Squares of differential operators for a quartic dispersion

(a) On the line, with p = −i d/dx, let H = p⁴ + 3px²p + x⁴ − x². Enclose E₀, the infimum of ⟨H⟩.
(b) As in (a), with H = p⁴ + 3px²p + 6x⁴ − x².

Bounds are rounded outwards (lower ones down, upper ones up). Gaps and percentages come from the rounded numbers as printed.

(a) H is real, so take ψ real. Products are reduced by parts: ∫fψψ′ = −½∫f′ψ², ∫fψ′ψ″ = −½∫f′ψ′² and ∫fψψ″ = ∫(½f″ψ² − fψ′²).

The squares
  ‖ψ″ − x²ψ + ψ‖² = ⟨p⁴ + 2px²p − 2p² + x⁴ − 2x² − 1⟩
  ‖xψ′‖² = ⟨px²p⟩
  2‖ψ′ + (7/10)xψ‖² = ⟨2p² + (49/50)x² − 7/5⟩
  (1/50)‖xψ‖² = ⟨(1/50)x²⟩
add up to ⟨H − 12/5⟩, so E₀ ≥ 12/5 = 2.4.

Mixing xψ′ into the squares does better:
  ‖ψ″ + x²ψ + (67/30)xψ′ + (31/30)ψ‖² = ⟨p⁴ + (2689/900)px²p − (43/10)p² + x⁴ − (139/30)x² + 19/25⟩
  (11/900)‖xψ′ + (23/11)ψ‖² = ⟨(11/900)px²p + 23/825⟩
  (43/10)‖ψ′ + (118/129)xψ‖² = ⟨(43/10)p² + (6962/1935)x² − 59/15⟩
  (137/3870)‖xψ‖² = ⟨(137/3870)x²⟩
These add up to ⟨H − 173/55⟩, so E₀ ≥ 173/55 > 3.145.

The state e^(−7x²/16) has ⟨p⁴⟩ = 147/256, ⟨px²p⟩ = 3/4, ⟨x⁴⟩ = 48/49 and ⟨x²⟩ = 4/7, so E₀ ≤ 147/256 + 9/4 + 48/49 − 4/7 = 40547/12544 < 3.233.

So 3.145 ≤ E₀ ≤ 3.233, a gap of 4.5% of the height above the least value of H's Weyl symbol (1.96). Numerically (uncertified) E₀ ≈ 3.2109. On the same scale the lower bounds 2.400 and 3.145 miss it by 41% and 3.4%, and the upper by 1.1%.

(b) The squares
  ‖ψ″ − (3/2)x²ψ + (5/4)ψ‖² = ⟨p⁴ + 3px²p − (5/2)p² + (9/4)x⁴ − (15/4)x² − 23/16⟩
  (15/4)‖x²ψ − (3/10)ψ‖² = ⟨(15/4)x⁴ − (9/4)x² + 27/80⟩
  (5/2)‖ψ′ + (7/5)xψ‖² = ⟨(5/2)p² + (49/10)x² − 7/2⟩
  (1/10)‖xψ‖² = ⟨(1/10)x²⟩
add up to ⟨H − 23/5⟩, so E₀ ≥ 23/5 = 4.6.

Mixing xψ′ into the squares does better:
  ‖ψ″ + (29/12)x²ψ + (11/4)xψ′ + (17/12)ψ‖² = ⟨p⁴ + (131/48)px²p − (67/12)p² + (841/144)x⁴ − (1885/144)x² + 53/18⟩
  (23/144)‖x²ψ + (27/23)xψ′ − (13/23)ψ‖² = ⟨(81/368)px²p + (23/144)x⁴ − (107/144)x² + 65/414⟩
  (7/138)‖xψ′ + (6/7)ψ‖² = ⟨(7/138)px²p − 1/161⟩
  (67/12)‖ψ′ + (101/67)xψ‖² = ⟨(67/12)p² + (10201/804)x² − 101/12⟩
  (39/268)‖xψ‖² = ⟨(39/268)x²⟩
These add up to ⟨H − 149/28⟩, so E₀ ≥ 149/28 > 5.321.

The state e^(−3x²/4) has ⟨p⁴⟩ = 27/16, ⟨px²p⟩ = 3/4, ⟨x⁴⟩ = 1/3 and ⟨x²⟩ = 1/3, so E₀ ≤ 27/16 + 9/4 + 2 − 1/3 = 269/48 < 5.605.

So 5.321 ≤ E₀ ≤ 5.605, a gap of 6.9% of the height above the least value of H's Weyl symbol (4.11). Numerically (uncertified) E₀ ≈ 5.5699. On the same scale the lower bounds 4.600 and 5.321 miss it by 24% and 6.1%, and the upper by 0.85%.